Periodic minorants for the fluxonium potential φ² − 2 cos φ

A Josephson junction shunted by an inductor, at zero flux, has H = 4n² + V in units of its charging energy, with V = φ² − 2 cos φ. Here n = −i d/dφ, and φ runs over the whole line. Bound the two lowest levels, E₀ and E₁.

Bounds, including those on π² and E₁ − E₀, are rounded outwards (lower ones down, upper ones up). Gaps come from the printed numbers.

Replacing the cosine by −2 leaves an oscillator of frequency 4, so E₀ ≥ 0 and E₁ ≥ 4.00. To do better, take a whole number M, put z = cos(φ/M), and keep the first J of the positive terms in φ² = M²[2(1 − z) + (1/3)(1 − z)² + (4/45)(1 − z)³ + …], for |φ| ≤ πM. Neumann cuts at ±πM only lower the levels, so in each parity the lesser of the inner level and the least V outside is a lower bound. With M = 2, V > 37.2 outside, as π² > 9.8, and J = 1 gives V ≥ −4z² − 8z + 10 inside. The inner problem's lowest even and odd states ψ have the sign of a factor G, so μₜ = ∫zᵗGψ dφ are moments of a positive measure (Handy and Bessis). Write (H − E)Gh(z) = GR, with primes for d/dz. Then ∫GRψ dφ = 0 is their recursion.
For E₀, with G = 1 and μ₀ = 1:
  R = (z² − 1)h″ + zh′ + (−4z² − 8z + 10 − E)h
  −4μₜ₊₂ − 8μₜ₊₁ + [(t² + 10) − E]μₜ − t(t − 1)μₜ₋₂ = 0
  μ₂ = 2.5 − 0.25E − 2μ₁
  μ₃ = −5 + 0.5E + 6.75μ₁ − 0.25Eμ₁
  μ₄ = (292 − 40E + E² − 328μ₁ + 16Eμ₁)/16
At E = 0.54,
  h = z⁴ + 0.7z² + 0.3z + 0.23
  h′ = 4z³ + 1.4z + 0.3
  h″ = 12z² + 1.4
  R = −4z⁶ − 8z⁵ + 22.66z⁴ − 6.8z³ − 5.898z² + 1.298z + 0.7758
R is positive for −1 < z < 1. As h > 0 too, the local energy E + R/h exceeds E, and E₀ > 0.54 (Barta).
For E₁, with G = sin(φ/4) and μ₀ = 1:
  R = (z² − 1)h″ + (2z + 1)h′ + (−4z² − 8z + 10.25 − E)h
  −4μₜ₊₂ − 8μₜ₊₁ + [0.25(4t² + 4t + 41) − E]μₜ + tμₜ₋₁ − t(t − 1)μₜ₋₂ = 0
  μ₂ = (41 − 4E − 32μ₁)/16
  μ₃ = (−78 + 8E + 113μ₁ − 4Eμ₁)/16
  μ₄ = (5033 − 680E + 16E² − 5568μ₁ + 256Eμ₁)/256
At E = 5.62,
  h = z⁶ + 2z⁵ + 3.6z⁴ + 6.4z³ + 7.95z² + 6z + 2.15
  h′ = 6z⁵ + 10z⁴ + 14.4z³ + 19.2z² + 15.9z + 6
  h″ = 30z⁴ + 40z³ + 43.2z² + 38.4z + 15.9
  R = −4z⁸ − 16z⁷ + 16.23z⁶ + 20.86z⁵ − 14.332z⁴ − 6.768z³ + 3.9085z² + 0.08z + 0.0545
R is positive for −1 < z < 1. Also h > 0, so E₁ > 5.62.

The table has the best bounds found for other M and J too, each with an exactly checked h. Diagonalization guides the choice of M, E and the highest moment, and the times leave out the lower orders run first. The gap is from E₀'s lower bound to its best upper bound, which is given below, relative to E₁ − E₀ ≈ 5.17.

M | J | highest moment in either parity | E₀ ≥ | E₁ ≥ | gap | seconds
2 | 1 | 12 | 0.667 | 5.64 | 0.0076 | 0.2
2 | 2 | 12 | 0.7016 | 5.833 | 9.1×10⁻⁴ | 0.2
3 | 1 | 16 | 0.689 | 5.773 | 0.0034 | 0.3
3 | 3 | 20 | 0.706231 | 5.8717 | 1.9×10⁻⁵ | 0.4
4 | 4 | 24 | 0.7063249 | 5.872783 | 5.9×10⁻⁷ | 0.5
5 | 8 | 32 | 0.7063279457 | 5.872805363 | 5.6×10⁻¹⁰ | 2

For M = 3 and J = 3 the potential is −8.8z³ + 5.4z² − 20.4z + 21.8. Moments up to z⁴, z⁸, z¹², z¹⁶ and z²⁰ give E₀ ≥ −1.8, 0.58, 0.7052, 0.70622 and 0.706231.

From above, a Gaussian of variance v, and φ times it, have the energies
  1/v + v − 2 exp(−0.5v)
  3/v + 3v − 2(1 − v) exp(−0.5v)

oscillator states of each parity | v | E₀ ≤ | E₁ ≤
1 | 0.7 | 0.720 | 5.963
4 | 0.7 | 0.7063313 | 5.872857
12 | 0.7 | 0.7063279486 | 5.872805398
45 | 0.4 | 0.7063279489 | 5.872805399

So the best bounds put the transition energy E₁ − E₀ in [5.1664774144, 5.1664774523].